Quantum bond vibrations in a C₁₉H₁₅⁻ skeleton with two six-membered rings and one seven-membered ring

In a Su–Schrieffer–Heeger model without Coulomb terms, 20 π electrons in all, each of spin ½, move on 19 carbon atoms, bonded along 1–2–3–4–5–6–7–8–9–3, 7–13–12–11–10–8, 11–14–15–16–17–18–19–14. The one-electron matrix h has −t on each of the 21 bonds, and each t is the coordinate of its own untruncated oscillator, with the potential (t − 1)²/κ and the quantum ω. In units of an unstrained bond's hopping, κ = 0.6 and ω = 0.05. Enclose the ground energy E, counted from the free oscillators' zero-point energy.

Bounds are rounded outwards (lower ones down, upper ones up), and both terms of a bond's energy are rounded so as to lower it. The tables' gaps come from the printed numbers.

At t = 1, det(x + h) = (x − 1)(x + 1)(x¹⁷ − 20x¹⁵ + 162x¹³ − 687x¹¹ − 2x¹⁰ + 1649x⁹ + 20x⁸ − 2265x⁷ − 68x⁶ + 1712x⁵ + 100x⁴ − 637x³ − 66x² + 87x + 16). The occupied Hückel levels are −2.391, −2.136, −1.846, −1.544, −1.329, −1.097, −1.000, −0.799, −0.627, 0.216, which before rounding give −25.104. A Lewis structure that doubles 2–3, 4–5, 6–7, 8–9, 10–11, 12–13, 14–19, 15–16, 17–18, at t = 1.6, gives E ≤ −9·2.6 = −23.4.

At any geometry the electrons' energy is at least −tr|X| + μ, with X = h − μ, and tr|X| ≤ tr(A + XA⁻¹X)/2 for every matrix A > 0. That is quadratic in the t's, so H lies above a set of softened harmonic oscillators. For μ = 0 and a diagonal A, each atom adds −A/2. A bond gains −ct², with c the mean of 1/A on its two atoms, and its ground energy is −c/(1 − κc) + (ω/2)(√(1 − κc) − 1).
A = 2.1, as in McClelland's bound, gives E ≥ −19·1.05 − 21(0.6667 + 0.0039) = −34.0326. Better, take A = 1.5 on the one atom with one bond, 2 on the 13 atoms with two bonds and 2.4 on the five atoms with three bonds:
one bond of type 1–2: c = 7/12, 1 − κc = 13/20, energy −0.8975 − 0.0049
seven bonds of type 2–2: c = 1/2, 1 − κc = 7/10, energy −0.7143 − 0.0041
eleven bonds of type 2–3: c = 11/24, 1 − κc = 29/40, energy −0.6322 − 0.0038
two bonds of type 3–3: c = 5/12, 1 − κc = 3/4, energy −0.5556 − 0.0034
So E ≥ −(1·1.5 + 13·2 + 5·2.4)/2 − 1·0.9024 − 7·0.7184 − 11·0.636 − 2·0.559 = −33.7952.

From above, relaxing the bonds to t = 1 + κp, with p the bond order, moves the levels to −3.20, −2.89, −2.52, −2.09, −1.78, −1.55, −1.41, −1.14, −0.94, 0.24, at an elastic cost of 4.744. From the unrounded levels, that determinant gives E ≤ −29.813, and mixing in states with one phonon and one electron–hole pair gives E ≤ −29.849 (50 ms). The unrounded levels' HOMO–LUMO gap goes from 0.204 to 0.465. The tables give upper minus lower bound relative to the upper bound's gain over Hückel, here 4.745. The choice A = |X|, with μ at the Fermi level, makes the inequality exact at one geometry. At the relaxed one its diagonal is 1.44, 1.88, 2.09, 1.62, 1.83, 1.63, 2.08, 2.10, 1.59, 1.74, 2.09, 1.79, 1.79, 2.13, 1.81, 1.87, 1.84, 1.87, 1.81. The first two rows are worked above, and the last bound is a separate certificate with a full matrix A.
A | E ≥ | gap
a number | −34.0326 | 88%
by number of bonds | −33.7952 | 83%
|X| with every t ≈ 1.36 | no bound: the oscillators are unstable | undefined
|X| at the relaxed geometry | no bound: the oscillators are unstable | undefined
optimized (0.2 s) | −30.011 | 3.4%

The optimized A leaves frequencies of 0.14 to 0.85 times ω. Against the determinant it loses 0.198, 11% of that in the potential's minimum and 89% in zero-point energy, while the phonon admixture gains 0.036. Uncertified:
bonds | Hückel p | relaxed t | mean t in the lower bound
1–2 | 0.90 | 1.56 | 1.55
2–3 | 0.42 | 1.21 | 1.23
3–4 | 0.50 | 1.28 | 1.29
3–9 | 0.68 | 1.45 | 1.40
4–5 | 0.63 | 1.38 | 1.37
5–6 | 0.68 | 1.42 | 1.40
6–7 | 0.44 | 1.24 | 1.27
7–8 | 0.52 | 1.32 | 1.30
7–13 | 0.62 | 1.39 | 1.37
8–9 | 0.41 | 1.21 | 1.25
8–10 | 0.66 | 1.42 | 1.40
10–11 | 0.53 | 1.32 | 1.34
11–12 | 0.64 | 1.40 | 1.37
11–14 | 0.40 | 1.21 | 1.22
12–13 | 0.63 | 1.37 | 1.39
14–15, 14–19 | 0.61 | 1.37 | 1.37
15–16, 18–19 | 0.68 | 1.41 | 1.41
16–17, 17–18 | 0.66 | 1.39 | 1.39

one change | range of relaxed t | E ≥, relaxed A | E ≥, optimized A | E ≤ | gap
ω = 0.03 | as above | unstable | −29.940 | −29.835 | 2.2%
ω = 0.3 | as above | unstable | −30.772 | −29.992 | 16%
ω = 0.5 | as above | unstable | −31.295 | −30.082 | 24%
ω = 1 | as above | unstable | −32.462 | −30.258 | 43%
κ = 0.1 | 1.04 to 1.09 | −25.927 | −25.926 | −25.892 | 4.3%
κ = 0.2 | 1.08 to 1.18 | −26.747 | −26.743 | −26.681 | 3.9%
κ = 0.3 | 1.11 to 1.27 | −27.566 | −27.560 | −27.471 | 3.8%
κ = 1.2 | 1.33 to 2.14 | unstable | −35.001 | −34.641 | 3.8%
κ = 1.5 | 1.36 to 2.44 | unstable | −37.534 | −37.056 | 4.0%